Second-order bounds on the occupation of 3a₁ in plumbane

Plumbane, PbH₄, is a regular tetrahedron with twofold axes x, y and z. It has Pb–H = 1.77 Å. Ĥ is the Coulomb Hamiltonian of 8 electrons (18 more are frozen) in 8 orbitals: 2a₁² 3t₂⁶ of Hartree–Fock (RHF) in def2-TZVP (whose core potential replaces a further 60 electrons, not counted in the labels), and the span of their 4 most occupied MP2 natural virtuals. Its rounded integrals define a finite-basis problem, not the continuum one. Energies are in Eh, with totals counted from E(RHF) = −194.075 Eh. The Fock levels are 2a₁ −0.712, 3t₂ −0.430, 3a₁ 0.257 and 4t₂ 0.351. Percentages are uncertified weights of vectors in excitations i → a of the RHF determinant (only the largest are listed).

ψ is the lowest of 468 ¹A states (in D₂), and A is the occupation of 3a₁, the number of electrons in that orbital. Operators are projected on these states. Enclose ⟨A⟩ in ψ with a width quadratic in the error of the trial states φ: configuration interaction truncated by excitation rank. A sharp floor under the second level may be used. Bounds are rounded outwards. Widths are taken from the printed bounds; other table entries, intermediate steps and diagnostics use unrounded values.

As exceptions, shares of the width and ratios quoted in the text come from the printed numbers. The bound s on the sine of φ's angle to ψ is rounded up.

The one-electron matrix of A has the rounded eigenvalues 0 (×7), 1. Filling the unrounded ones from either end with 4 pairs gives A₋ = 0 ≤ A ≤ A₊ = 2. The second ¹A level (79% 3t₂ → 4t₂), rounded down, is β = 0.429. A verified Cholesky factorization of Ĥ − β plus a rank-one term proves that only ψ lies below it (this step needs the whole matrix, and is not timed below). Let E and a be the means in φ, r = (Ĥ − E)φ, σ = ‖r‖ and f = (A − a)φ. By Temple and Eckart, the sine of φ's angle to ψ is at most s = σ/√(σ² + (β − E)²).

For x ⊥ φ, subtracting [Ĥ, |x⟩⟨φ| − |φ⟩⟨x|] from A leaves ⟨A⟩ unchanged since ψ is an eigenstate (the hypervirial theorem). In φ, the mean becomes a′ = a − 2⟨r, x⟩ and the spread ρ = ‖f − Kx‖, where K is Ĥ − E projected off φ. Splitting ψ along and across φ then puts ⟨A⟩ between a′ ∓ 2sρ + s²(A∓ − a′ ∓ 2σ‖x‖), and solving Kx ≈ f removes the term linear in s.

CISDTQ5 has E = −0.0594 and σ = 0.008157, so s = 0.008157/√(0.008157² + 0.4884²) ≈ 0.0167. It has a = 0.049988, ‖f‖ = 0.2668 and ⟨r, f⟩ = 0. On f, K has mean 0.96642 and root mean square 0.99785, so the best multiple is x = (0.96642/0.99785²) f = 0.971 f, with ρ = 0.2668×√(1 − (0.96642/0.99785)²) ≈ 0.0664. With x minimizing ρ among m vectors f, Kf, …:
m | ms | ρ | ‖x‖ | a′ | 2sρ | lower | upper
0 | – | 0.267 | 0 | 0.049988 | 0.00891 | 0.041 | 0.060
1 | 0.9 | 0.0664 | 0.259 | 0.049988 | 0.00222 | 0.0477 | 0.0528
2 | 3 | 0.0287 | 0.289 | 0.050097 | 0.000959 | 0.0491 | 0.0517
4 | 4 | 0.00765 | 0.302 | 0.050037 | 0.000256 | 0.0497 | 0.0509
8 | 5 | 0.000414 | 0.305 | 0.050042 | 1.38×10⁻⁵ | 0.05001 | 0.05061
16 | 7 | 2.16×10⁻⁷ | 0.305 | 0.050041 | 7.20×10⁻⁹ | 0.05002 | 0.05059

At m = 8 the bounds are 0.050042 − 1.38×10⁻⁵ − 0.000279×(0.050 + 0.0050) and 0.050042 + 1.38×10⁻⁵ + 0.000279×(1.950 + 0.0050). The two terms in ρ are then 4.6% of the width, against 94% at m = 0. The last x is 57% 3t₂² → 3a₁², 25% 3t₂² → 3a₁ 4t₂ and 5.3% 2a₁ 3t₂ → 3a₁ 4t₂, and its largest contributions to a′ − a are 2.0×10⁻⁵ (3t₂⁶ → 3a₁² 4t₂⁴), 1.9×10⁻⁵ (2a₁² 3t₂⁴ → 3a₁² 4t₂⁴) and 7.0×10⁻⁶ (2a₁ 3t₂⁵ → 3a₁² 4t₂⁴).

Diagonalization gives 0.0500538, from which these errors are counted. Each row uses the first m within 15% of its best width, and the last column divides its width by 0.0501, the distance from RHF's 0 to the uncertified true 0.0501 (A₋ or A₊ marks a bound no better than that):
φ | dimension | σ | s | error of a | of the last a′ | width at m = 0 | m used | lower | upper | relative width
RHF | 1 | 0.244 | 0.495 | −0.050 | −0.050 | 0.49 | 0 | A₋ | 0.49 | 9.8
CISD | 45 | 0.0704 | 0.144 | −0.0062 | −0.0019 | 0.16 | 4 | 0.043 | 0.092 | 0.98
CISDT | 149 | 0.0630 | 0.129 | −0.0043 | −0.0014 | 0.15 | 4 | 0.045 | 0.084 | 0.78
CISDTQ | 319 | 0.0108 | 0.0221 | −0.00014 | −2.2×10⁻⁵ | 0.025 | 8 | 0.0499 | 0.0511 | 0.024
CISDTQ5 | 423 | 0.00816 | 0.0167 | −6.6×10⁻⁵ | −1.2×10⁻⁵ | 0.019 | 8 | 0.05001 | 0.05061 | 0.012
CISDTQ56 | 463 | 0.000700 | 0.00144 | −5.0×10⁻⁷ | −5.8×10⁻⁸ | 0.0017 | 16 | 0.0500536 | 0.0500578 | 8.4×10⁻⁵

For RHF the commutator gains less than 15%. From CISD to CISDTQ56, s falls 100-fold, the plain width 94-fold and the corrected one 12000-fold. The largest changes of occupation from RHF are 2a₁ −0.013, 3t₂ −0.108, 3a₁ +0.050 and 4t₂ +0.071 (uncertified).

Changing Pb–H from 1.77 Å, with new orbitals, CISDTQ56 gives:
Pb–H | RHF | range | s | m | ρ | a′ | lower | upper
1.50 Å | 0 | [0, 2] | 0.00059 | 16 | 5.0×10⁻⁸ | 0.0212305 | 0.0212304 | 0.0212312
2.10 Å | 0 | [0, 2] | 0.0056 | 16 | 6.5×10⁻⁷ | 0.135347 | 0.135343 | 0.135406
2.40 Å | 0 | [0, 2] | 0.021 | 8 | 0.0015 | 0.29741 | 0.29722 | 0.29817
2.80 Å | 0 | [0, 2] | 0.076 | 8 | 0.0026 | 0.568 | 0.564 | 0.577

So ⟨A⟩ rises at each step from 1.50 Å to 2.80 Å.